A local average in the Ising antiferromagnet in a field on a two-dimensional net with coordination 3 and 6

The infinite net has sites A, B, C and D in each cell (x,y). The bonds are A–B, A–B(1,0), A–D(0,−1), B–B(1,0), B–C, B–C(−1,0), C–C(1,0), C–D, C–D(−1,0) and their translates, where a bare letter means cell 0. Each site has a spin + or −, and δᵢⱼ is 1 for equal spins and 0 otherwise, while uᵢ is 1 for + and 0 for −. The Boltzmann weight has a factor (3/5)^δᵢⱼ for each bond and 4^uᵢ for each site. Up to a shift of the energy's zero, that is H = −ΣJσᵢσⱼ − hΣσᵢ with βJ = −0.255 and βh = 0.693. Bound ⟨uᵢ⟩ on site A, averaged over the lattice's symmetries, in any periodic Gibbs state.

Bounds are rounded outwards (lower ones down, upper ones up), and the gaps between them come from the printed numbers.

Averaging over lattice symmetries keeps a state Gibbs. In a Gibbs state any finite set of free sites has Boltzmann probabilities given its boundary (the Dobrushin–Lanford–Ruelle equations), but the boundary's distribution is unknown. So any quantity's average lies between its least and greatest conditional mean, and terms that average to zero by symmetry may be added to it first. The tables give these conditional means, with one boundary state for each distinct row of means, and in each ⟨X⟩ is the wanted average.

Let site 0 = A be free, with the boundary 1 = B, 2 = B(1,0), 3 = D(0,−1). Take X = u₀ and Y = u₃. By symmetry ⟨X⟩ = ⟨Y⟩.
boundary | odds +:− | X | Y | X − (5/26)(X − Y) | X − (1/11)(X − Y)
+++ | 108:125 | 108/233 | 1 | 3433/6058 | 0.512
++− | 12:5 | 12/17 | 0 | 0.570 | 0.642
+−+ | 12:5 | 12/17 | 1 | 0.762 | 0.733
+−− | 20:3 | 20/23 | 0 | 0.702 | 0.791
−−+ | 20:3 | 20/23 | 1 | 0.895 | 223/253
−−− | 500:27 | 500/527 | 0 | 0.766 | 0.863
X − (5/26)(X − Y) is least at +++, so ⟨X⟩ ≥ 3433/6058. X − (1/11)(X − Y) is greatest at −−+, so ⟨X⟩ ≤ 223/253.

Let sites 0 = A and 1 = B be free, with the boundary 2 = B(1,0), 3 = D(0,−1), 4 = A(−1,0), 5 = B(−1,0), 6 = C, 7 = C(−1,0). Take X = u₀, Y = u₃, V = u₁ and W = (u₂ + u₅ + u₆ + u₇)/4. By symmetry ⟨X⟩ = ⟨Y⟩ and ⟨V⟩ = ⟨W⟩.
boundary | odds ++:+−:−+:−− | X | Y | V | W | X − (2/11)(X − Y) + (1/14)(V − W) | X − (3/22)(X − Y) + (1/17)(V − W)
++++++ | 34992:187500:40500:78125 | 0.652 | 1 | 0.221 | 1 | 0.660 | 0.654
+++++− | 3888:7500:4500:3125 | 0.59896 | 1 | 0.44117 | 3/4 | 0.650 | 0.635
++++−− | 432:300:500:125 | 0.53943 | 1 | 0.68681 | 1/2 | 0.637 | 0.613
+++−−− | 432:108:500:45 | 108/217 | 1 | 0.859 | 1/4 | 0.633 | 0.602
++−+++ | 3888:7500:4500:3125 | 0.599 | 1 | 0.441 | 1 | 0.632 | 0.621
++−++− | 432:300:500:125 | 0.53943 | 1 | 0.68681 | 3/4 | 0.619 | 0.599
++−+−− | 432:108:500:45 | 108/217 | 1 | 0.859 | 1/2 | 0.61467 | 0.587
++−−−− | 10800:972:12500:405 | 0.477 | 1 | 0.944 | 1/4 | 0.622 | 0.589
+−++++ | 11664:62500:4860:9375 | 0.839 | 0 | 0.187 | 1 | 0.628 | 0.677
+−+++− | 1296:2500:540:375 | 0.806 | 0 | 0.390 | 3/4 | 0.634 | 0.675
+−++−− | 144:100:60:15 | 244/319 | 0 | 204/319 | 1/2 | 0.636 | 0.669
+−+−−− | 240:60:100:9 | 300/409 | 0 | 340/409 | 1/4 | 0.642 | 0.668
+−−+++ | 1296:2500:540:375 | 0.806 | 0 | 0.390 | 1 | 0.616 | 0.660
+−−++− | 144:100:60:15 | 244/319 | 0 | 204/319 | 3/4 | 0.618 | 0.654
+−−+−− | 240:60:100:9 | 300/409 | 0 | 340/409 | 1/2 | 0.624 | 0.653
+−−−−− | 6000:540:2500:81 | 0.717 | 0 | 0.932 | 1/4 | 0.635 | 0.659
−+++++ | 1296:2500:540:375 | 0.8058 | 1 | 0.3897 | 3/4 | 0.815 | 0.8111
−++++− | 144:100:60:15 | 244/319 | 1 | 204/319 | 1/2 | 0.818 | 0.805
−+++−− | 240:60:100:9 | 300/409 | 1 | 340/409 | 1/4 | 0.823 | 0.804
−++−−− | 6000:540:2500:81 | 0.717 | 1 | 0.932 | 0 | 0.835 | 0.810
−+−+++ | 144:100:60:15 | 244/319 | 1 | 204/319 | 3/4 | 0.800 | 0.790
−+−++− | 240:60:100:9 | 300/409 | 1 | 340/409 | 1/2 | 0.806 | 0.789
−+−+−− | 6000:540:2500:81 | 0.717 | 1 | 0.932 | 1/4 | 0.817 | 0.796
−+−−−− | 150000:4860:62500:729 | 0.710 | 1 | 0.974 | 0 | 0.832 | 0.807
−−++++ | 6480:12500:972:675 | 0.920 | 0 | 0.361 | 3/4 | 0.725 | 0.772
−−+++− | 720:500:108:27 | 244/271 | 0 | 0.611 | 1/2 | 0.745 | 0.784
−−++−− | 2000:500:300:27 | 0.884 | 0 | 0.814 | 1/4 | 0.764 | 0.797
−−+−−− | 50000:4500:7500:243 | 0.8756 | 0 | 0.9238 | 0 | 0.782 | 0.811
−−−+++ | 720:500:108:27 | 244/271 | 0 | 0.611 | 3/4 | 0.727 | 0.769
−−−++− | 2000:500:300:27 | 0.884 | 0 | 0.814 | 1/2 | 0.746 | 0.782
−−−+−− | 50000:4500:7500:243 | 0.876 | 0 | 0.924 | 1/4 | 0.765 | 0.796
−−−−−− | 1250000:40500:187500:2187 | 0.872 | 0 | 0.971 | 0 | 0.783 | 0.810
X − (2/11)(X − Y) + (1/14)(V − W) is least at ++−+−−, so ⟨X⟩ ≥ 0.6146. X − (3/22)(X − Y) + (1/17)(V − W) is greatest at −+++++, so ⟨X⟩ ≤ 0.8111.

Using every such identity gives a linear program for the boundary states' probabilities. Each row below adds one set of free sites, which replaces any that it contains. Gaps are relative to |⟨uᵢ⟩ − 1/2|, the distance from random states, which is 0.198 at the last row's midpoint.
region added | unknowns | ⟨uᵢ⟩ ≥ | ⟨uᵢ⟩ ≤ | gap | time
each single site | 42 | 0.674 | 0.722 | 24% | 0.01 s
D(0,−1), A | 43 | 0.685 | 0.711 | 13% | 0.01 s
A, B | 71 | 0.689 | 0.707 | 9.1% | 0.02 s
B, B(1,0) | 215 | 0.692 | 0.705 | 6.6% | 0.05 s
A, A(1,0), B(1,0) | 187 | 0.692 | 0.705 | 6.6% | 0.04 s
D(0,−1), A, B | 308 | 0.6946 | 0.7010 | 3.2% | 0.1 s
D(0,−1), A, A(1,0), B(1,0) | 272 | 0.6947 | 0.7010 | 3.2% | 0.09 s
D(0,−1), D(1,−1), A, A(1,0), B(1,0) | 216 | 0.6948 | 0.7010 | 3.1% | 0.05 s
D(0,−1), C(1,−1), D(1,−1), A, A(1,0), B(1,0) | 220 | 0.6957 | 0.7003 | 2.3% | 0.06 s
D(−1,0), A, C, D, A(1,0), B(1,0), A(0,1) | 732 | 0.6964 | 0.6996 | 1.6% | 2 s

In row 9, the range is [0.6121, 0.7877] from one region and its own symmetries alone, [0.6897, 0.7208] with identities between single sites and [0.6950, 0.7012] with those between pairs. With the weight (3/5)^(δᵢⱼ) changed to w^(δᵢⱼ), row 9 gives [0.5766, 0.6134] at w = 1/4, [0.6338, 0.6526] at w = 2/5, [0.7338, 0.7346] at w = 3/4 and [0.7547, 0.7549] at w = 5/6.